32 particles with the Gaussian core exp(−4r²) in a periodic 2D cell

32 identical classical particles lie in a periodic cell of area 32, which is a 1 : 2 rectangle. They and their images interact by v(r) = exp(−4r²). Enclose e₀, the least value of the energy per particle e.

Bounds, including those on the frustration, are rounded outwards (lower ones down, upper ones up). Gaps come from the printed bounds.

The edges are 4, 8, and the wave exp(2πik·x) with indices (n₁ n₂) has k² = q/64, where q = 4n₁² + n₂². Take Ewald's split v = s + w with s = v and w = 0, as this Gaussian is narrow, and let a hat denote the Fourier transform. Then e = b + ½ Σ s(r) + ½ Σ m ŵ(k). The first sum is over a particle's partners and images, averaged over particles, and the second over k ≠ 0, with m = |Σ exp(2πik·x)|²/1024. The constant is b = [ŵ(0) − w(0)]/2 = 0. Both sums are nonnegative, so e₀ ≥ 0.

A Bravais lattice fits if its reciprocal basis has integer indices with determinant ±32. The best found are:
basis | q | first three r (partners) | ½ Σ s | e, at most
(4 0) (2 8) | 64, 80 | 1 (2), 1.118 (4), 1.803 (4) | 0.03180 | 0.03180
(0 8) (4 3) | 64, 73 | 1 (2), 1.068 (2), 1.179 (2) | 0.032601 | 0.03261
(3 −5) (4 4) | 61, 80 | 0.976 (2), 1.118 (2), 1.152 (2) | 0.03377 | 0.03377
(2 7) (4 −2) | 65, 68 | 1.008 (2), 1.031 (2), 1.231 (2) | 0.033825 | 0.03383
None of 304 numerical descents beats the first.

Following Delsarte and Yudin, move a function g(x) = Σ g_k cos(2πk·x)/32 from the first sum to the second. Both stay nonnegative if g lies below s summed over images and g_k ≥ −ŵ(k), and the bound rises by [g₀ − g(0)]/2. Linear programs find g, and Taylor bounds on boxes prove the inequality. Gaps are relative to the 0.0318 between b and the upper bound. The relaxed (dual) optimum can give an unused wave an impossible m ≤ −0.002, and the first with k² < 5.5 is named.
q up to | waves | lower bound | gap | violated | seconds
20 | 36 | 0.0061 | 81% | m(0 5) = −0.12 | 0.3
41 | 70 | 0.02420 | 24% | m(3 3) = −0.49 | 0.4
68 | 112 | 0.02928 | 7.9% | m(2 9) = −0.048 | 0.3
137 | 216 | 0.02968 | 6.7% | m(0 12) = −0.27 | 0.6
212 | 342 | 0.03018 | 5.1% | m(7 5) = −0.049 | 1.5
320 | 498 | 0.03019 | 5.1% | m(0 18) = −0.096 | 1.2
So 0.03019 ≤ e₀ ≤ 0.03180.

Some waves of the best certificate, with m averaged over those related by symmetry (uncertified; 0 means zero within the solvers' tolerance):
indices | number | q | k | g_k | m, relaxed | m, trial
(0 1) | 2 | 1 | 0.125 | 0.272 | 0 | 0
(0 2) | 2 | 4 | 0.250 | 0.231 | 0 | 0
(1 0) | 2 | 4 | 0.250 | 0.232 | 0 | 0
(2 6) | 4 | 52 | 0.901 | 0.00496 | 0 | 0
(3 4) | 4 | 52 | 0.901 | 0.00476 | 0 | 0
(1 7) | 4 | 53 | 0.910 | 0.00484 | 0 | 0
(3 5) | 4 | 61 | 0.976 | 0.0011 | 0 | 0
(0 8) | 2 | 64 | 1.000 | 0 | 0.11 | 0
(4 0) | 2 | 64 | 1.000 | 0 | 0.056 | 1
(2 7) | 4 | 65 | 1.008 | 0.00019 | 0 | 0
(4 1) | 4 | 65 | 1.008 | 1.5×10⁻⁵ | 0 | 0
(1 8) | 4 | 68 | 1.031 | 0 | 0.13 | 0
(4 2) | 4 | 68 | 1.031 | 0 | 0.13 | 0
(3 6) | 4 | 72 | 1.061 | 0 | 0.38 | 0
(4 3) | 4 | 73 | 1.068 | 0 | 0.24 | 0
(2 8) | 4 | 80 | 1.118 | 0 | 0.089 | 1
(4 4) | 4 | 80 | 1.118 | 0 | 0.20 | 0
(0 9) | 2 | 81 | 1.125 | 0 | 0.12 | 0
(1 9) | 4 | 85 | 1.152 | 0 | 0.21 | 0
(3 7) | 4 | 85 | 1.152 | 3.7×10⁻⁶ | 0 | 0
(4 16) | 4 | 320 | 2.236 | 2.4×10⁻⁵ | 0 | 1
Over all waves, and from unrounded values, the trial's ½ Σ (ŵ + g_k) m is 3% of the gap, with 3% from (4 16), and its pairs' s − g is the rest.

The infinite triangular crystal has e = 0.029597. This cell provably frustrates it, by between 0.00059 and 0.0023 per particle.